Exactly solvable pieces for the spin-2 Heisenberg model on the kagome lattice

Spins 2 sit on the infinite kagome lattice (3.6.3.6). Its 2D cell has three sites (A1 to A3), and A2(0,1) is A2 shifted by (0,1) cells. Each cell's six bonds are equivalent, with J = 1: A1–A2, A1–A2(0,1), A1–A3, A1–A3(−1,1), A2–A3, A2–A3(−1,0).
H = Σ J Sᵢ·Sⱼ counts each bond once, with ħ = 1. Bound the ground-state energy per site, e.

Decimal bounds are rounded outwards (lower ones down, upper ones up). Gaps and percentages come from the printed numbers.

Let c be the mean of ⟨S·S⟩ over the bonds. There are 2 bonds per site, so e = 2c. An operator inequality on a small piece, averaged over its symmetry copies, constrains c in any state. Minimizing e under such constraints gives a lower bound. A piece's sites are numbered as listed, and a sum of spins shares its letter with its quantum number.

Single bonds allow −6 ≤ c ≤ 4, so e ≥ −12, with the optimum c = −6.

Stars.
(a) On the four-arm star {A1, A2, A3, A2(0,1), A3(−1,1)}, K = S₂+S₃+S₄+S₅ and T = S₁+K give S₁·K = (1/2)T(T+1) − (1/2)K(K+1) − 3, with minimum −18 at (K, T) = (8, 6) (next −16 at (7, 5), then −14 at (6, 4)). Its four bonds give 4c ≥ −18, which the last optimum's −24 violates.
By (a), e = (1/2)(4c) ≥ −9, now at c = −9/2.

Simplices.
(b) On the triangle {A1, A2, A3}, T = S₁+S₂+S₃ gives S₁·S₂ + S₁·S₃ + S₂·S₃ = (1/2)T(T+1) − 9, with minimum −9 at T = 0 (next −8 at 1, then −6 at 2). Its three bonds give 3c ≥ −9, which the last optimum's −27/2 violates.
By (b), e = (2/3)(3c) ≥ −6, now at c = −3.

Pieces with weighted inner bonds.
(c) On the bow tie {A1, A2, A3, A2(0,1), A3(−1,1)}, K = S₂+S₃, L = S₄+S₅, M = K+L and T = S₁+M give 3S₁·M + 2S₄·S₅ + 2S₂·S₃ = (3/2)T(T+1) − (3/2)M(M+1) + L(L+1) + K(K+1) − 33, with minimum −42 at (K, L, M, T) = (2, 2, 4, 2), (2, 3, 5, 3) and (3, 3, 6, 4) (next −40), up to swapping like groups of sites. Its six bonds, counted with their weights, give 16c ≥ −42, which the last optimum's −48 violates.
By (c), e = (1/8)(16c) ≥ −21/4, now at c = −21/8.

Trial states give upper bounds.
Point the spins in a plane, with A1 at 0°, A2 at 120°, A3 at 240° in every cell. Then c = 4cos 120°, so e ≤ −4.
Put A3 down and A1 and A2 up in every cell. Then 4 of 6 bonds are antiparallel, so c = −4/3 and e ≤ −8/3 < −2.6666.
On each antiparallel bond, with i up and j down, now apply exp(−2iθ SˣᵢSʸⱼ), and write s = sin θ, u = cos θ. These gates commute, and a partner of spin S shortens a site's mean spin by u^(2S). Summing 2S over a site's partners gives m = 8 (A1, A2) and 16 (A3). With g = uᵐ⁻¹, a gated bond's ⟨S·S⟩ is multiplied by gᵢgⱼ + s(gᵢ + gⱼ), and any other's by u^(2S) for each partner that its ends don't share:
  c = (4/3)u⁸ − (8/3)u²² − (8/3)su⁷ − (8/3)su¹⁵
At s = 0.1, c ≈ −1.6115 and e ≤ −3.2230.
Or isolate the tailed triangle {A2(0,1), A1, A1(0,1), A3(0,1)} and the bond {A2, A3}, repeated by (1,0) and (1,−2). Rotation-averaged ground states make all other bonds vanish. On {A2(0,1), A1, A1(0,1), A3(0,1)}, K = S₃+S₄, L = S₂+K and T = S₁+L give S₁·L + S₃·S₄ = (1/2)T(T+1) − (1/2)L(L+1) + (1/2)K(K+1) − 9, with minimum −13 at (K, L, T) = (1, 3, 1) and (2, 4, 2). So e ≤ (−13 − 6)/6 = −19/6 < −3.1666.

Each row keeps the pieces above it, except in the last column. Gaps run from the exact fractions above to the −4 of the coplanar state, relative to its magnitude.
pieces added | inequalities kept for these pieces (the strongest for each left side) | e ≥ | gap | e ≥ from these and single bonds
single bonds | 2 | −12.0000 | 200% | −12.0000
stars | 1 | −9.0000 | 125% | −9.0000
simplices | 1 | −6.0000 | 50% | −6.0000
pieces with weighted inner bonds | 2 | −5.2500 | 31% | −5.2500
Of the inequalities kept in all rows together, one isn't printed above, as no bound in the table needs it.

So −5.2500 ≤ e ≤ −4.0000.